Bounds on the spin states of a dimer of σ-bonded four-orbital ions with two electrons

The cluster has eight orbitals and two electrons, with model parameters in eV:
- ion A: orbitals σ, a, b and c at ε = 0; U = 2, J = 0.3
- ion B: orbitals σ, a, b and c at ε = −2; U = 2, J = 0.3
Each atom has Σ εᵢnᵢ + U Σ nᵢ↑nᵢ↓, plus Kanamori's (U − 5J/2)nᵢnⱼ − 2J Sᵢ·Sⱼ + J(c†ᵢ↑c†ᵢ↓cⱼ↓cⱼ↑ + h.c.) for each pair of its orbitals. The hopping −t Σσ (c†ᵢσ cⱼσ + h.c.) has t = 0.2 for A(σ)–B(σ).

E(S) is this finite model's lowest energy with total spin S, measured from −2.9 eV, the rounded minimum without hopping. Which spin is lowest, and how much of the Hilbert space does a proof need?

Bounds are rounded outwards (lower ones down, upper ones up). Unless stated otherwise, differences and percentages come from the printed numbers, and those marked ≤ are rounded up.

Write n(s) for an atom with n electrons and spin s. The atomic multiplets used below are
- A: 0(0) at 0; 1(1/2) at 0; 2(0) at 1.7 and 2.9
- B: 0(0) at 0; 1(1/2) at −2; 2(1) at −2.9; 2(0) at −2.3 and −1.1

Sort the states of spin S into classes by the multiplet on each atom. If a state's parts have lengths xₖ, then ⟨H⟩ ≥ Σ fₖxₖ² − 2Σ τₖₗxₖxₗ, where fₖ is class k's atomic energy and τₖₗ, for l < k, is the norm of the hopping between two classes. So this comparison matrix's lowest eigenvalue bounds E(S) from below. H also conserves the parity of the electron count in each of {A(σ), B(σ)}, A(a), A(b), A(c), B(a), B(b) and B(c), so each parity sector can have its own matrix, and E(S) is at least the least of their bounds. Numerically a lowest state lies in (even, even, even, even, even, even, even) for S = 0 and (odd, even, even, even, even, odd, even) for S = 1. There the matrix has five classes for S = 0 and two classes for S = 1.

class | A B | f | τ to earlier rows, S = 0 | τ to earlier rows, S = 1 | x² at the bound, S = 1 | true weight
1 | 0(0) 2(1) | 0 | no such state | – | 0.957 | 0.957
2 | 0(0) 2(0) | 0.6 | – | no such state | – | –
3 | 1(1/2) 1(1/2) | 0.9 | 0.245 to 2 | 0.200 to 1 | 0.043 | 0.043
4 | 0(0) 2(0) | 1.8 | 0.141 to 3 | no such state | – | –
5 | 2(0) 0(0) | 4.6 | 0.245 to 3 | no such state | – | –
6 | 2(0) 0(0) | 5.8 | 0.141 to 3 | no such state | – | –

With their entries unrounded, the matrices' lowest eigenvalues are at least 0.4545 and −0.0425. Next, keep all states below a cut in f. Alone they give an upper bound. Keeping their coupling to the rest, whose own block is replaced by floors from its comparison matrix, gives a lower bound. For S = 1 the cuts keep 22 and 22 of 28 states. The last row is a verified diagonalization, and the others took 0.08 s in all.

method | E(0) | E(1)
classes by charge alone | ≥ 0.424 | ≥ −0.043
classes by multiplet | ≥ 0.454 | ≥ −0.043
classes by multiplet and parity | ≥ 0.454 | ≥ −0.043
cut at 1 eV | [0.454, 0.463] | [−0.043, −0.042]
cut at 3 eV | [0.454, 0.460] | [−0.043, −0.042]
all states | [0.4545, 0.4546] | [−0.0425, −0.0424]

For S = 1 the multiplet bound in the sector shown is tight to 10⁻⁶ eV before rounding. The ground state is a triplet, and the singlet is 496.9 to 497.1 meV higher. Given its upper bound, the rows down to classes by charge alone already exclude the other spin shown.

With every hopping scaled, the bound by multiplet and parity and a numerical eigenvector give these brackets.

factor | E(0) | E(1) | width/|E(1)|
0.25 | [0.58789, 0.58790] | [−0.00277, −0.00276] | –
0.5 | [0.55535, 0.55536] | [−0.01098, −0.01097] | ≤0.10%
1.5 | [0.32984, 0.32985] | [−0.09084, −0.09083] | ≤0.02%
2 | [0.19252, 0.19253] | [−0.15208, −0.15207] | ≤0.01%